Error bounds on the dipole moment μ_z of H₂CAlH

H₂CAlH is planar (yz), with C–Al–H′ in that order along the twofold axis z. It has C–H = 1.10 Å, C–Al = 1.79 Å, Al–H′ = 1.57 Å and ∠HCAl = 123°. Ĥ is the Coulomb Hamiltonian of 8 electrons (14 more are frozen) in 9 orbitals: 6a₁² 2b₂² 7a₁² 2b₁² of Hartree–Fock (RHF) in cc-pVDZ, and the lowest 5 of the 6 virtual combinations closest to the STO-3G space. Its rounded integrals define a finite-basis problem, not the continuum one. Energies are in mEh, with totals counted from E(RHF) = −281.426 Eh. The Fock levels are 6a₁ −547, 2b₂ −524 (51% on C), 7a₁ −441 (43% on C), 2b₁ −263 (70% on C), 3b₂ 188 (96% on Al), 3b₁ 256 (69% on Al), 8a₁ 265 (53% on Al), 9a₁ 663 (45% on H) and 4b₂ 711. Percentages are uncertified weights of orbitals on sets of like atoms and, below, of vectors in excitations i → a of the RHF determinant (only the largest are listed).

ψ is the lowest of 1408 ¹A₁ states (in C₂v), and A is the dipole moment μ_z, Σqz over all charges q, about the centre of nuclear charge (in D). Operators are projected on these states. Enclose ⟨A⟩ in ψ from the means E, a and standard deviations σ, Δ of Ĥ, A in trial states φ: configuration interaction truncated by excitation rank. A sharp floor under the second level may be used. Bounds are rounded outwards. Widths are taken from the printed bounds; other table entries, intermediate steps and diagnostics use unrounded values.

As an exception, ratios quoted in the text come from the printed numbers. Bounds on sin θ and the margin after ± are rounded up, and the worst-case cos θ down.

The one-electron matrix of A has the rounded eigenvalues −10.35, −4.17, −3.1, −2.62, 3.93, 5.18, 5.2, 7.54, 8.72, and the frozen electrons add −7.37. Filling the unrounded ones from either end with 4 pairs gives A₋ = −47.9 ≤ A ≤ A₊ = 46. Shell by shell, RHF gives −7.369 (frozen electrons) − 2×5.852 (6a₁) + 2×6.794 (2b₂) + 2×0.853 (7a₁) + 2×3.066 (2b₁) ≈ 2.35. The determinant's Δ² = 2×3.52² (7a₁ → 8a₁) + 2×3.47² (2b₁ → 3b₁) + 2×1.53² (2b₂ → 4b₂) + 2×1.40² (2b₂ → 3b₂) + 2×0.949² (6a₁ → 8a₁) + 2×0.716² (6a₁ → 9a₁) + … ≈ 7.82², and its σ² = 258² is 18% 2b₂² → 4b₂², 12% 2b₁² → 3b₁² and 10% 7a₁ 2b₁ → 3b₁ 8a₁. The second ¹A₁ level (76% 2b₁ → 3b₁), rounded down, is β = 252. A verified Cholesky factorization of Ĥ − β plus a rank-one term proves that only ψ lies below it (this step needs the whole matrix, and is not timed below).

Write ψ = φ cos θ + χ sin θ, with χ ⊥ φ. Any admixture of levels above β adds to the spread of φ's energy, so (Temple, Eckart) tan θ ≤ σ/(β − E), which for CISD is 75.33/(252 + 52.1): at worst, sin θ = 0.2405 and cos θ = 0.9706. If B ⪰ 0 has mean b in φ, Cauchy–Schwarz gives ⟨B⟩ ≥ ⟨ψ|B|φ⟩²/b ≥ (b cos θ − Δ sin θ)²/b for a positive bracket (Weinhold). Here a = 1.84 and Δ = 7.197. For B = A + 47.9 the bracket is 49.74×0.9706 − 7.197×0.2405 = 46.55, so ⟨A⟩ ≥ −47.9 + 46.55²/49.74 ≈ −4.4. For B = 46 − A the bracket is 44.16×0.9706 − 7.197×0.2405 = 41.13, so ⟨A⟩ ≤ 46 − 41.13²/44.16 ≈ 7.7. Without Δ, the bound a ± (A₊ − A₋) sin θ = 1.84 ± 22.6 is 3.7 times as wide.

The same steps for each trial state, with the milliseconds taken to find it, give:
φ | dimension | ms | E | σ | a | Δ | sin θ ≤ | lower | upper
RHF | 1 | <0.1 | 0.0 | 258 | 2.35 | 7.82 | 0.716 | −30.6 | 31.8
CISD | 73 | 0.3 | −52.1 | 75.3 | 1.84 | 7.20 | 0.241 | −4.4 | 7.7
CISDT | 289 | 3 | −53.3 | 59.5 | 1.92 | 7.08 | 0.192 | −2.6 | 6.2
CISDTQ | 737 | 24 | −54.8 | 12.5 | 1.90 | 7.05 | 0.0409 | 1.2 | 2.6
CISDTQ5 | 1144 | 100 | −54.9 | 6.10 | 1.90 | 7.05 | 0.0199 | 1.60 | 2.20
CISDTQ56 | 1357 | 170 | −54.9 | 0.705 | 1.901 | 7.05 | 0.00230 | 1.868 | 1.934

The RHF value, 2.3523, is first excluded by CISDTQ5, and CISDTQ56 proves that correlation in this space lowers ⟨A⟩ by 0.418 to 0.485 D. ⟨A⟩ is positive, as CISDTQ is the first to prove. The width at CISDTQ56 is 15% of 0.451, the distance from RHF's 2.352 to the uncertified true 1.901.

Diagonalization (uncertified) gives E₀ = −54.86 and ⟨A⟩ = 1.9009, and locates the slack. For some of the trial states, the table compares the bound on sin θ that an exact E₀ would allow with the true value, and then shows what the error χ is made of and how much it changes ⟨A⟩:
φ | E − E₀ | Eckart's √((E − E₀)/(β − E₀)) | true sin θ | χ | unsigned cosine of χ and (A − a)φ | linear term, sin 2θ ⟨χ, Aφ⟩ | ⟨A⟩ − a
CISD | 2.8 | 0.096 | 0.041 | 47% triples | 0.12 | 0.070 | 0.063
CISDT | 1.6 | 0.072 | 0.028 | 89% quadruples | 0.054 | −0.021 | −0.024
CISDTQ | 0.050 | 0.013 | 0.0041 | 77% 5-fold excitations | 0.028 | 0.0017 | 0.0015
CISDTQ5 | 0.011 | 0.0060 | 0.0018 | 97% 6-fold excitations | 0.0058 | −0.00015 | −0.00016
CISDTQ56 | 0.00012 | 0.00063 | 0.00017 | 81% 7-fold excitations | 0.0017 | 4.1×10⁻⁶ | 4.0×10⁻⁶

At CISDT, the bound on sin θ is 6.9 times the truth: it allows for an error only 307 above E₀, while the root-mean-square excitation is 2130. For CISDT, (A − a)φ is 92% singles and χ mainly quadruples, and taking the two as parallel overstates the linear term 19-fold.

With CISDTQ56's sin θ ≤ 0.00230, other observables are bounded too:
observable | range | RHF | a | Δ | lower | upper
spatial extent, Σr² over the 8 active electrons, about the centre of nuclear charge (in a₀²) | [55.4, 124.1] | 92.433 | 92.066 | 10.7 | 92.017 | 92.116
inverse-distance sum at Al, Σ1/r over the active electrons, with r measured from the Al nucleus (in a₀⁻¹) | [1.99, 4.2] | 2.7597 | 2.7839 | 0.244 | 2.7828 | 2.7851